Twelve impenetrable particles of unequal masses

Point particles of masses 1, 1, 1, 3, 6, 6, 2, 3, 4, 1, 4 and 6 keep that order in a hard box of length 1. H = −Σ(1/mᵢ)∂ᵢ², and ψ vanishes at every contact, so this is a billiard in a 12-simplex. Bound its ground energy E, in units of π².

Bounds are rounded outwards (lower ones down, upper ones up). Percentages come from the printed bounds.

Equal masses m are free fermions with E = 650/m, and adding mass lowers E, so 325/3 ≤ E ≤ 650.

Let s₀, …, s₁₂ be the gaps. Their product φ is positive, and its local energy Hφ/φ, whose minimum is a lower bound (Barta), is 2/(s₀s₁) + 2/(s₁s₂) + 2/(s₂s₃) + 2/(3s₃s₄) + 1/(3s₄s₅) + 1/(3s₅s₆) + 1/(s₆s₇) + 2/(3s₇s₈) + 1/(2s₈s₉) + 2/(s₉s₁₀) + 1/(2s₁₀s₁₁) + 1/(3s₁₁s₁₂). Apply AM–GM with the weights (8, 5, 7, 4, 3, 3, 5, 4, 3, 8, 3, 4)/57. The resulting monomial is least at s = (8, 13, 12, 11, 7, 6, 8, 9, 7, 11, 11, 7, 4)/114, so π²E ≥ 8×57³/(4⁴·5⁵·6⁶·7²⁸·8³²·9⁹·10⁵·11³³·12²⁶·13¹³·18⁶·24⁴)^(1/57), or E ≥ 178.7.

Dropping the kinetic energy of every (k + 1)-th particle turns it into a wall that may stand anywhere. A block between walls costs e/length², and by Hölder the blocks together cost at least (Σ∛e)³. Unequal blocks are triangles and tetrahedra, certified by finite elements. Their e and all cube roots are rounded down.

k | frozen particles | blocks' masses and e | cost
1 | 1, 3, 5, 7, 9, 11 | (1) 1; (3) 1/3; (6) 1/6; (3) 1/3; (1) 1; (6) 1/6 | (1 + 0.693 + 0.550 + 0.693 + 1 + 0.550)³ ≥ 90.27
1 | 2, 4, 6, 8, 10, 12 | (1) 1; (1) 1; (6) 1/6; (2) 1/2; (4) 1/4; (4) 1/4 | (1 + 1 + 0.550 + 0.793 + 0.629 + 0.629)³ ≥ 97.39
2 | 1, 4, 7, 10 | (1, 1) 5; (6, 6) 5/6; (3, 4) 1.450; (4, 6) 1.031 | (1.709 + 0.941 + 1.131 + 1.010)³ ≥ 109.9
2 | 2, 5, 8, 11 | (1) 1; (1, 3) 3.111; (6, 2) 1.555; (4, 1) 2.812; (6) 1/6 | (1 + 1.459 + 1.158 + 1.411 + 0.550)³ ≥ 173.5
2 | 3, 6, 9, 12 | (1, 1) 5; (3, 6) 1.214; (2, 3) 2.062; (1, 4) 2.812 | (1.709 + 1.066 + 1.272 + 1.411)³ ≥ 162.5
3 | 1, 5, 9 | (1, 1, 3) 10.12; (6, 2, 3) 4.358; (1, 4, 6) 5.678 | (2.163 + 1.633 + 1.784)³ ≥ 173.7
3 | 2, 6, 10 | (1) 1; (1, 3, 6) 6.090; (2, 3, 4) 4.953; (4, 6) 1.031 | (1 + 1.826 + 1.704 + 1.010)³ ≥ 170.0
3 | 3, 7, 11 | (1, 1) 5; (3, 6, 6) 3.054; (3, 4, 1) 6.896; (6) 1/6 | (1.709 + 1.450 + 1.903 + 0.550)³ ≥ 176.7
3 | 4, 8, 12 | (1, 1, 1) 14; (6, 6, 2) 3.665; (4, 1, 4) 6.027 | (2.410 + 1.541 + 1.819)³ ≥ 192.1

Each particle moves in k of its k + 1 rows, so E ≥ 90.27 + 97.39 ≥ 187.6, E ≥ (109.9 + 173.5 + 162.5)/2 ≥ 222.9 and E ≥ (173.7 + 170.0 + 176.7 + 192.1)/3 ≥ 237.5. From above, try Πsᵃ, with a power a for each gap.

gap | adjacent Σ1/m | a | Σ(1/m)/(2a − 1) | mean s
s₀ | 1 | 3/2 | 1/2 | 4/51.5 = 0.078
s₁ | 1 + 1 = 2 | 2 | 2/3 | 5/51.5 = 0.097
s₂ | 1 + 1 = 2 | 2 | 2/3 | 5/51.5 = 0.097
s₃ | 1 + 1/3 = 4/3 | 7/4 | 8/15 | 4.5/51.5 = 0.087
s₄ | 1/3 + 1/6 = 1/2 | 5/4 | 1/3 | 3.5/51.5 = 0.068
s₅ | 1/6 + 1/6 = 1/3 | 1 | 1/3 | 3/51.5 = 0.058
s₆ | 1/6 + 1/2 = 2/3 | 5/4 | 4/9 | 3.5/51.5 = 0.068
s₇ | 1/2 + 1/3 = 5/6 | 3/2 | 5/12 | 4/51.5 = 0.078
s₈ | 1/3 + 1/4 = 7/12 | 5/4 | 7/18 | 3.5/51.5 = 0.068
s₉ | 1/4 + 1 = 5/4 | 7/4 | 1/2 | 4.5/51.5 = 0.087
s₁₀ | 1 + 1/4 = 5/4 | 7/4 | 1/2 | 4.5/51.5 = 0.087
s₁₁ | 1/4 + 1/6 = 5/12 | 5/4 | 5/18 | 3.5/51.5 = 0.068
s₁₂ | 1/6 | 1 | 1/6 | 3/51.5 = 0.058

With Σ(2a + 1) = 51.5 and the fourth column's sum, Dirichlet's integral gives π²E ≤ 50.5×49.5×(1031/180)/4. A polynomial factor improves on it:

degree | terms | E ≤ | excess over 237.5 | time
0 | 1 | 362.7 | 53% | 9 ms
1 | 13 | 355.9 | 50% | 10 ms
2 | 91 | 330.0 | 39% | 30 ms
3 | 455 | 321.0 | 35% | 0.6 s

So 237.5 ≤ E ≤ 321.0, where the lower bound is that of k = 3. The last trial state has the mean gaps (0.081, 0.104, 0.104, 0.091, 0.065, 0.057, 0.070, 0.076, 0.068, 0.087, 0.087, 0.062, 0.048).